Which solvable potential comes closest to a soft-core van der Waals well?

In the continuum in three dimensions, H = −∇² + V(r) (ħ = 1, mass ½), with V(r) = −200/(1 + r⁶). With n radial nodes, bound the levels (n = 0, ℓ = 0), (n = 0, ℓ = 1), (n = 1, ℓ = 1) and (n = 2, ℓ = 0) by pointwise comparison with solvable potentials. Errors, in brackets, are relative to the binding energy.

Bounds are rounded outwards (lower ones down, upper ones up). Errors and the gap come from the printed numbers.

Let U be V plus the centrifugal term. If U − W ≥ c everywhere, min–max puts each level above c plus W's level, and U − W ≤ c puts it below. Each c is proved in interval arithmetic, for rounded parameters. Only some of the forms tried are listed. On each side the last is the best, leaving aside any that barely improves on a simpler one. Errors are measured from the middle of the node count's interval.

For n = 0, ℓ = 0, U = −200/(1 + r⁶), and a validated node count gives −184.19 < E < −184.18.
- The Coulomb form, W = s(s − 1)/r² − b/r, has the level −b²/(2n + 2s)². With s = 1 and b = 4.45: W = −4.45/r and U − W ≥ −188.47, tightest at r ≈ 0.45. Adding −(4.45/2)² ≈ −4.95 gives E ≥ −193.5 (5.1%).
- The Pöschl–Teller form, W = α²s(s − 1)/sinh²(αr) − α²b(b + 1) sech²(αr), has the level −α²(b − s − 2n)² if b > s + 2n. With α = 0.43, s = 1 and b = 32.7: W = −203.757951 sech²(0.43r) and U − W ≥ −2.31, tightest at r ≈ 0.50. Adding −(0.43·31.7)² ≈ −185.80 gives E ≥ −188.2 (2.2%).
- From below, the search found no gain from moving s away from 1 in the Coulomb form.
- The oscillator form, W = s(s − 1)/r² + b²r², has the level b(4n + 2s + 1). With s = 1 and b = 10.3: W = 106.09r² and U − W ≤ −200, tightest at r ≈ 0 and 1.1. Adding 10.3·3 ≈ 30.9 gives E ≤ −169 (8.2%).
- Pseudoharmonic, with s = 1.65 and b = 11.2: W = 1.0725/r² + 125.44r² and U − W ≤ −223.03, tightest at r ≈ 0.31. Adding 11.2·4.3 ≈ 48.16 gives E ≤ −174.8 (5.1%).
- The trigonometric Rosen–Morse form, W = s(s − 1)α²/sin²(αr) − bα cot(αr), has the level −b²/(2n + 2s)² + α²(n + s)² inside a wall at π/α. With α = 3.5, s = 1.35 and b = 2.35: W = 5.788125/sin²(3.5r) − 8.225 cot(3.5r) and U − W ≤ −202.77, tightest at r ≈ 0.28 and 0.67. Adding 4.725² − (2.35/2.7)² ≈ 21.57 gives E ≤ −181.2 (1.6%).
The gap is 3.8%. This is how far the two best curves lie from U:
r | 0.12 | 0.25 | 0.41 | 0.59 | 0.77
probability inside r | 2% | 16% | 50% | 85% | 98%
Pöschl–Teller, below | 5.53 | 3.78 | 0.81 | 1.59 | 19.76
trigonometric Rosen–Morse, above | 13.62 | 0.14 | 1.06 | 1.04 | 10.94

For n = 0, ℓ = 1, U = −200/(1 + r⁶) + 2/r², and a validated node count gives −169.41 < E < −169.40.
- Coulomb, with s = 2 and b = 14.9: W = 2/r² − 14.9/r and U − W ≥ −167.6, tightest at r ≈ 0.54. Adding −(14.9/4)² ≈ −13.9 gives E ≥ −182 (7.4%).
- Pöschl–Teller, with α = 0.55, s = 2 and b = 26: W = 0.605/sinh²(0.55r) − 212.355 sech²(0.55r) and U − W ≥ −0.41, tightest at r ≈ 0.56 and ∞. Adding −(0.55·24)² ≈ −174.24 gives E ≥ −174.7 (3.1%).
- The Morse form, W = α²b²(e^(−2α(r − s)) − 2e^(−α(r − s))), has the level −α²(b − n − ½)² if b > n + ½, on the whole line, which only lowers it. With α = 1.4, s = 0.468 and b = 9.5: W = 176.89[e^(−2.8(r − 0.468)) − 2e^(−1.4(r − 0.468))] and U − W ≥ −13.69, tightest at r ≈ 0.26 and 0.61. Adding −(1.4·9)² ≈ −158.76 gives E ≥ −172.5 (1.8%).
- Kratzer, with s = 11 and b = 432: W = 110/r² − 432/r and U − W ≤ 235.4, tightest at r ≈ 0.51 and 1.2. Adding −(432/22)² ≈ −385.6 gives E ≤ −150 (11%).
- Pseudoharmonic, with s = 3.19 and b = 12.2: W = 6.9861/r² + 148.84r² and U − W ≤ −253.11, tightest at r ≈ 0.45 and 1.0. Adding 12.2·7.38 ≈ 90.04 gives E ≤ −163.0 (3.8%).
- Trigonometric Rosen–Morse, with α = 3, s = 2.26 and b = 2.32: W = 25.6284/sin²(3r) − 6.96 cot(3r) and U − W ≤ −213.32, tightest at r ≈ 0.36 and 0.70. Adding 6.78² − (2.32/4.52)² ≈ 45.70 gives E ≤ −167.6 (1.1%).

For n = 1, ℓ = 1, U = −200/(1 + r⁶) + 2/r², and a validated node count gives −126.44 < E < −126.43.
- Coulomb, with s = 2 and b = 29.9: W = 2/r² − 29.9/r and U − W ≥ −141.3, tightest at r ≈ 0.60. Adding −(29.9/6)² ≈ −24.8 gives E ≥ −167 (32%).
- Pöschl–Teller, with α = 0.75, s = 2 and b = 19.8: W = 1.125/sinh²(0.75r) − 231.66 sech²(0.75r) and U − W ≥ −1.4, tightest at r ≈ 0.66 and ∞. Adding −(0.75·15.8)² ≈ −140.4 gives E ≥ −142 (12%).
- Morse, with α = 1.7, s = 0.44 and b = 8.26: W = 197.177764[e^(−3.4(r − 0.44)) − 2e^(−1.7(r − 0.44))] and U − W ≥ −2.87, tightest at r ≈ 0.20 and 0.71. Adding −(1.7·6.76)² ≈ −132.07 gives E ≥ −135.0 (6.8%).
- Oscillator, with s = 2 and b = 10.3: W = 2/r² + 106.09r² and U − W ≤ −200, tightest at r ≈ 0 and 1.1. Adding 10.3·9 ≈ 92.7 gives E ≤ −107 (15%).
- Pseudoharmonic, with s = 2.56 and b = 11.5: W = 3.9936/r² + 132.25r² and U − W ≤ −232, tightest at r ≈ 0.36 and 1.1. Adding 11.5·10.12 ≈ 116.4 gives E ≤ −115 (9.0%).
- Trigonometric Rosen–Morse, with α = 2.7, s = 2.43 and b = 7.82: W = 25.332021/sin²(2.7r) − 21.114 cot(2.7r) and U − W ≤ −205.77, tightest at r ≈ 0.29 and 0.83. Adding 9.261² − (7.82/6.86)² ≈ 84.47 gives E ≤ −121.3 (4.1%).

For n = 2, ℓ = 0, U = −200/(1 + r⁶), and a validated node count gives −102.2 < E < −102.1.
- Coulomb, with s = 1 and b = 29.9: W = −29.9/r and U − W ≥ −141.3, tightest at r ≈ 0.60. Adding −(29.9/6)² ≈ −24.8 gives E ≥ −167 (63%).
- Morse, with α = 1.5, s = 0.229 and b = 10.3: W = 238.7025[e^(−3(r − 0.229)) − 2e^(−1.5(r − 0.229))] and U − W ≥ −1.7, tightest at r ≈ 0, 0.72 and ∞. Adding −(1.5·7.8)² ≈ −136.9 gives E ≥ −139 (36%).
- Pöschl–Teller, with α = 0.81, s = 1 and b = 18.7: W = −241.700679 sech²(0.81r) and U − W ≥ −1.1, tightest at r ≈ 0.68 and ∞. Adding −(0.81·13.7)² ≈ −123.1 gives E ≥ −125 (22%).
- Oscillator, with s = 1 and b = 10.3: W = 106.09r² and U − W ≤ −200, tightest at r ≈ 0 and 1.1. Adding 10.3·11 ≈ 113.3 gives E ≤ −86 (16%).
- Trigonometric Rosen–Morse, with α = 2.8, s = 1.55 and b = 8.75: W = 6.6836/sin²(2.8r) − 24.5 cot(2.8r) and U − W ≤ −184, tightest at r ≈ 0.18 and 0.88. Adding 9.94² − (8.75/7.1)² ≈ 97.3 gives E ≤ −86 (16%).
- Pseudoharmonic, with s = 1.13 and b = 10.6: W = 0.1469/r² + 112.36r² and U − W ≤ −208.1, tightest at r ≈ 0.19 and 1.1. Adding 10.6·11.26 ≈ 119.4 gives E ≤ −88 (14%).

By these comparisons, the step from (n = 1, ℓ = 1) up to (n = 2, ℓ = 0) is between −4 and 47, which leaves their order open.